Barta and Temple with polynomials for a Coulomb-plus-linear potential in a ball

(a) A particle in the unit ball, with ψ = 0 on the boundary, has H = −∇² + V with V = 12r − 3/r (ħ²/2m = 1). E₀ is its lowest energy. Enclose E₀.
(b) As in (a), with V = 12r − 6/r.

Bounds are rounded outwards (lower ones down, upper ones up), the second level without V is rounded down, and energy variances are rounded up. Gaps and percentages come from the rounded numbers as printed.

(a) The ground state has no node, so work among radial states. Here ∇²ψ = ψ″ + 2ψ′/r, with weight r².

If ψ > 0 inside, Barta's inequality gives E₀ ≥ inf U, where U = Hψ/ψ.

For ψ = (1 − r)(1 − r/2) = 1 − 3r/2 + r²/2, Hψ = 3/2 + 21r/2 − 18r² + 6r³, and
  (2 − r)(U − 3/2) = 51r/2 − 12r² = r(51/2 − 12r) ≥ 0
so E₀ ≥ 3/2 = 1.5.

For ψ = (1 − r)(1 − r + r²/3) = 1 − 2r + 4r²/3 − r³/3, Hψ = 1/r − 2 + 12r − 23r² + 16r³ − 4r⁴, and
  r(3 − 3r + r²)(U − 19/3) = 3 − 22r + 52r² − 127r³/3 + 12r⁴ = (r − 1/3)²[12(r − 103/72)² + 905/432] + (9/8)(r − 5/27)² ≥ 0
so E₀ ≥ 19/3 > 6.333.

Without V the second level of this sector is 4π² > 39. As for hydrogen, −(1/4)∇² − 3/r ≥ −(3/2)²/(1/4) = −9, which leaves 3/4 of the kinetic energy. As
  V + 3/r = 12r ≥ 0
H's second level is E₁ ≥ 117/4 − 9 > 20 = ρ. If E₁ ≥ ρ, then (H − E₀)(H − ρ) ≥ 0, so a state of mean energy η < ρ and variance σ² gives Temple's bounds η − σ²/(ρ − η) ≤ E₀ ≤ η.

For ψ = 1 − 5r/3 + 2r²/3, (H − 7)ψ = 1/(3r) − 6 + 65r/3 − 74r²/3 + 8r³. Averaging over the normalized measure, ⟨rⁿ⟩ = 3/(n + 3). Then
  ‖ψ‖² = ⟨1 − 10r/3 + 37r²/9 − 20r³/9 + 4r⁴/9⟩ = 1 − 5/2 + 37/15 − 10/9 + 4/21 = 29/630
  (ψ, (H − 7)ψ) = ⟨1/(3r) − 59/9 + 287r/9 − 583r²/9 + 572r³/9 − 268r⁴/9 + 16r⁵/3⟩ = 1/2 − 59/9 + 287/12 − 583/15 + 286/9 − 268/21 + 2 = 13/1260
  ‖(H − 7)ψ‖² = ⟨1/(9r²) − 4/r + 454/9 − 2488r/9 + 6937r²/9 − 10484r³/9 + 8596r⁴/9 − 1184r⁵/3 + 64r⁶⟩ = 1/3 − 6 + 454/9 − 622/3 + 6937/15 − 5242/9 + 1228/3 − 148 + 64/3 = 2/15
so η = 7 + (13/1260)/(29/630) = 419/58 and σ² = (2/15)/(29/630) − (13/58)² = 9575/3364. Thus E₀ ≥ 419/58 − (9575/3364)/(20 − 419/58) = 5188/741 > 7.001.

So 7.001 ≤ E₀ ≤ 7.225, a gap of 2.0% of the kinetic energy (11.4). Numerically (uncertified) E₀ ≈ 7.1952. On the same scale the lower bounds 1.500, 6.333 and 7.001 miss it by 50%, 7.6% and 1.7%, and the upper by 0.26%.

(b) For ψ = (1 − r)(1 − 2r + 3r²/2) = 1 − 3r + 7r²/2 − 3r³/2, Hψ = −3 + 9r − 27r² + 42r³ − 18r⁴, and
  (1 − r)(2 − 4r + 3r²)(U + 31/5) = 32/5 − 96r/5 − 53r²/5 + 327r³/5 − 36r⁴ = (r − 1/2)²[(1 − r)(33/5 + 36r) + 66/5] + 8(r − 27/64)² + 67/2560 ≥ 0
so E₀ ≥ −31/5 = −6.2.

As for hydrogen, −(1/2)∇² − 6/r ≥ −3²/(1/2) = −18, which leaves 1/2 of the kinetic energy. As
  V + 6/r = 12r ≥ 0
H's second level is E₁ ≥ 39/2 − 18 > 1 = ρ.

For ψ = 1 − 8r/3 + 5r²/2 − 5r³/6, (H + 3)ψ = −2/(3r) + 4 − r − 39r²/2 + 55r³/2 − 10r⁴. Averaging over the normalized measure, ⟨rⁿ⟩ = 3/(n + 3). Then
  ‖ψ‖² = ⟨1 − 16r/3 + 109r²/9 − 15r³ + 385r⁴/36 − 25r⁵/6 + 25r⁶/36⟩ = 1 − 4 + 109/15 − 15/2 + 55/12 − 25/16 + 25/108 = 41/2160
  (ψ, (H + 3)ψ) = ⟨−2/(3r) + 52/9 − 40r/3 − 113r²/18 + 221r³/3 − 525r⁴/4 + 335r⁵/3 − 575r⁶/12 + 25r⁷/3⟩ = −1 + 52/9 − 10 − 113/30 + 221/6 − 225/4 + 335/8 − 575/36 + 5/2 = −1/360
  ‖(H + 3)ψ‖² = ⟨4/(9r²) − 16/(3r) + 52/3 + 18r − 575r²/3 + 817r³/3 + 981r⁴/4 − 2105r⁵/2 + 4585r⁶/4 − 550r⁷ + 100r⁸⟩ = 4/3 − 8 + 52/3 + 27/2 − 115 + 817/6 + 2943/28 − 6315/16 + 4585/12 − 165 + 300/11 = 403/3696
so η = −3 + (−1/360)/(41/2160) = −129/41 and σ² = (403/3696)/(41/2160) − (6/41)² < 5.73. Thus E₀ ≥ −129/41 − 5.73/(1 + 129/41) > −4.529.

So −4.529 ≤ E₀ ≤ −3.146, a gap of 8.8% of the kinetic energy (15.7). Numerically (uncertified) E₀ ≈ −3.1770. On the same scale the lower bounds −6.200 and −4.529 miss it by 19% and 8.6%, and the upper by 0.20%.